Conserved strings in five Pauli strings on three qubits

Each site has a spin ½ with Pauli matrices X, Y, Z, and a string is a product of these. Find the lowest eigenvalue E₀, and the next, of
  (a) H = −X₃ − 2Z₂X₃ + 4X₁Z₂X₃ − 2Z₁Y₂X₃ − 3Y₁Y₂X₃
  (b) H = −2X₃ + 3Z₂X₃ + X₁Z₂X₃ − 2Z₁Y₂X₃ − 3Y₁Y₂X₃
  (c) H = −2X₃ − Z₂X₃ + 2X₁Z₂X₃ + 2Z₁Y₂X₃ − Y₁Y₂X₃

Lower bounds are rounded down.

(a) A sum Σ aP of mutually anticommuting strings squares to Σ a², so it is at least −√(Σ a²). Splitting the terms into such groups,
  −2Z₂X₃ − 2Z₁Y₂X₃ − 3Y₁Y₂X₃ ≥ −√(4 + 4 + 9) = −√17
  −X₃ + 4X₁Z₂X₃ ≥ −5 (term by term)
and E₀ ≥ −5 − √17 ≥ −9.1232.

The independent strings q₁ = X₃ and q₂ = X₁Z₂X₃ commute with each other and with every term, so each can be set to ±1. Since X₃ = q₁, X₁Z₂X₃ = q₂,
  H = −q₁ + 4q₂ − 2Z₂X₃ − 2Z₁Y₂X₃ − 3Y₁Y₂X₃.
Here Z₂X₃, Z₁Y₂X₃ and Y₁Y₂X₃ anticommute. In a sector their sum is traceless, and gives a square root with either sign.

Each row is a sector. Its lowest level is the constant, if any, minus the length of each vector of coefficients.
q₁ q₂ | constant | coefficients of Z₂X₃, Z₁Y₂X₃, Y₁Y₂X₃ | lowest level
+ + | 3 | (−2, −2, −3) | 3 − √17 ≈ −1.123
+ − | −5 | (−2, −2, −3) | −5 − √17 ≈ −9.123
− + | 5 | (−2, −2, −3) | 5 − √17 ≈ 0.877
− − | −3 | (−2, −2, −3) | −3 − √17 ≈ −7.123

Each choice of the q's and of the roots' signs holds one state. So E₀ = −5 − √17 ≈ −9.1231, with one state. The next level is −3 − √17, and the gap is 2. The first bound was already exact.

(b) Grouping the terms,
  3Z₂X₃ − 2Z₁Y₂X₃ − 3Y₁Y₂X₃ ≥ −√(9 + 4 + 9) = −√22
  −2X₃ + X₁Z₂X₃ ≥ −3 (term by term)
and E₀ ≥ −3 − √22 ≥ −7.6905.

As before,
  H = −2q₁ + q₂ + 3Z₂X₃ − 2Z₁Y₂X₃ − 3Y₁Y₂X₃.

q₁ q₂ | constant | coefficients of Z₂X₃, Z₁Y₂X₃, Y₁Y₂X₃ | lowest level
+ + | −1 | (3, −2, −3) | −1 − √22 ≈ −5.690
+ − | −3 | (3, −2, −3) | −3 − √22 ≈ −7.690
− + | 3 | (3, −2, −3) | 3 − √22 ≈ −1.690
− − | 1 | (3, −2, −3) | 1 − √22 ≈ −3.690

Each choice of the q's and of the roots' signs holds one state. So E₀ = −3 − √22 ≈ −7.6904, with one state. The next level is −1 − √22, and the gap is 2. The first bound was already exact.

(c) Grouping the terms,
  −Z₂X₃ + 2Z₁Y₂X₃ − Y₁Y₂X₃ ≥ −√(1 + 4 + 1) = −√6
  −2X₃ + 2X₁Z₂X₃ ≥ −4 (term by term)
and E₀ ≥ −4 − √6 ≥ −6.4495.

As before,
  H = −2q₁ + 2q₂ − Z₂X₃ + 2Z₁Y₂X₃ − Y₁Y₂X₃.

q₁ q₂ | constant | coefficients of Z₂X₃, Z₁Y₂X₃, Y₁Y₂X₃ | lowest level
+ + | 0 | (−1, 2, −1) | −√6 ≈ −2.449
+ − | −4 | (−1, 2, −1) | −4 − √6 ≈ −6.449
− + | 4 | (−1, 2, −1) | 4 − √6 ≈ 1.551
− − | 0 | (−1, 2, −1) | −√6 ≈ −2.449

Each choice of the q's and of the roots' signs holds one state. So E₀ = −4 − √6 ≈ −6.4495, with one state. The next level is −√6, and the gap is 4. The first bound was already exact.